A particle on a graph of eight sites and eight bonds with four leads

A particle hops with amplitude −1 along the bonds 1–2, 2–3, 2–4, 3–5, 3–6, 4–6, 4–7, 6–8, and along semi-infinite chains: one at site 4, one at site 5, one at site 6 and one at site 7. The graph's sites have energies ε, and the chains' sites 0. Is the bottom of the spectrum, E₀, a bound state below the band edge −2?
  (a) ε = (0, 0, 0, 0, 0, 0, 0, 0)
  (b) ε = (0, 0, 0, 0, 1, −1, −1, 1)
  (c) ε = (−1, 0, 0, −1, −1, 0, 1, −1)
  (d) ε = (0, 1, 0, 1, −1, 1, 0, 0)

Bounds are rounded outwards (lower ones down, upper ones up). Percentages come from the rounded numbers as printed.

(a) No hopping is positive, so for any positive ψ, H minus the ratios Hψ/ψ is a sum of squares. The least ratio is therefore a lower bound, even if ψ is not normalizable. Let ψ change by a factor x with each step out along a chain, where the ratio is then −x − 1/x. With x = 4/9 and ψ = (9, 24, 24, 30, 11, 29, 14, 11), Hψ on the graph is
  −24, −9 − 24 − 30 = −63, −24 − 11 − 29 = −64, −24 − 29 − 14 − 40/3 = −241/3, −24 − 44/9 = −260/9, −24 − 30 − 11 − 116/9 = −701/9, −30 − 56/9 = −326/9, −29
The least ratio is −701/261 there and −97/36 outside, so E₀ ≥ −97/36 ≥ −2.6945.

For an upper bound, take x = 1/2 and ψ = (3, 7, 7, 9, 3, 9, 4, 3). A chain at site i has the amplitudes ψᵢx, ψᵢx², …, which add ψᵢ²x²/(1 − x²) to the squared norm and −2ψᵢ²x/(1 − x²) to the energy. Over the chains Σψᵢ² = 187, so ⟨H⟩ = [−2(21 + 49 + 63 + 21 + 63 + 81 + 36 + 27) − 187·(4/3)]/[303 + 187·(1/3)] = −1457/548 ≤ −2.6587. As that is below −2, the particle binds.

Hence −2.6945 ≤ E₀ ≤ −2.6587, a gap of 5.4% of the trial state's binding energy (2.6587 − 2 = 0.6587). Numerically (uncertified) E₀ ≈ −2.6650, so the lower bound has 82% of the slack.

(b) With x = 2/5 and ψ = (5, 15, 16, 22, 5, 28, 14, 7), Hψ is
  −15, −5 − 16 − 22 = −43, −15 − 5 − 28 = −48, −15 − 28 − 14 − 44/5 = −329/5, 5 − 16 − 2 = −13, −28 − 16 − 22 − 7 − 56/5 = −421/5, −14 − 22 − 28/5 = −208/5, 7 − 28 = −21
The least ratio is −421/140 there and −29/10 outside, so E₀ ≥ −421/140 ≥ −3.0072.

For an upper bound, take x = 2/5 and ψ = (1, 4, 4, 6, 1, 8, 4, 2). Over the chains Σψᵢ² = 117, so ⟨H⟩ = [−2(4 + 16 + 24 + 4 + 32 + 48 + 24 + 16) + 1 − 64 − 16 + 4 − 117·(20/21)]/[154 + 117·(4/21)] = −3657/1234 ≤ −2.9635. As that is below −2, the particle binds.

Hence −3.0072 ≤ E₀ ≤ −2.9635, a gap of 4.5% of the trial state's binding energy (2.9635 − 2 = 0.9635). Numerically E₀ ≈ −2.9701, so the lower bound has 85% of the slack.

(c) With x = 3/8 and ψ = (9, 18, 17, 28, 11, 21, 8, 11), Hψ is
  −9 − 18 = −27, −9 − 17 − 28 = −54, −18 − 11 − 21 = −50, −28 − 18 − 21 − 8 − 21/2 = −171/2, −11 − 17 − 33/8 = −257/8, −17 − 28 − 11 − 63/8 = −511/8, 8 − 28 − 3 = −23, −11 − 21 = −32
The least ratio is −171/56 there and −73/24 outside, so E₀ ≥ −171/56 ≥ −3.0536.

For an upper bound, take x = 2/5 and ψ = (2, 5, 5, 8, 3, 6, 2, 3). Over the chains Σψᵢ² = 113, so ⟨H⟩ = [−2(10 + 25 + 40 + 15 + 30 + 48 + 16 + 18) − 4 − 64 − 9 + 4 − 9 − 113·(20/21)]/[176 + 113·(4/21)] = −6233/2074 ≤ −3.0053. As that is below −2, the particle binds.

Hence −3.0536 ≤ E₀ ≤ −3.0053, a gap of 4.8% of the trial state's binding energy (3.0053 − 2 = 1.0053). Numerically E₀ ≈ −3.0114, so the lower bound has 87% of the slack.

(d) With x = 6/11 and ψ = (5, 11, 21, 11, 25, 14, 6, 6), Hψ is
  −11, 11 − 5 − 21 − 11 = −26, −11 − 25 − 14 = −50, 11 − 11 − 14 − 6 − 6 = −26, −25 − 21 − 150/11 = −656/11, 14 − 21 − 11 − 6 − 84/11 = −348/11, −11 − 36/11 = −157/11, −14
The least ratio is −656/275 there and −157/66 outside, so E₀ ≥ −656/275 ≥ −2.3855.

For an upper bound, take x = 5/9 and ψ = (1, 3, 6, 3, 7, 4, 2, 2). Over the chains Σψᵢ² = 78, so ⟨H⟩ = [−2(3 + 18 + 9 + 42 + 24 + 12 + 6 + 8) + 9 + 9 − 49 + 16 − 78·(45/28)]/[128 + 78·(25/56)] ≤ −2.3606. As that is below −2, the particle binds.

Hence −2.3855 ≤ E₀ ≤ −2.3606, a gap of 6.9% of the trial state's binding energy (2.3606 − 2 = 0.3606). Numerically E₀ ≈ −2.3660, so the lower bound has 78% of the slack.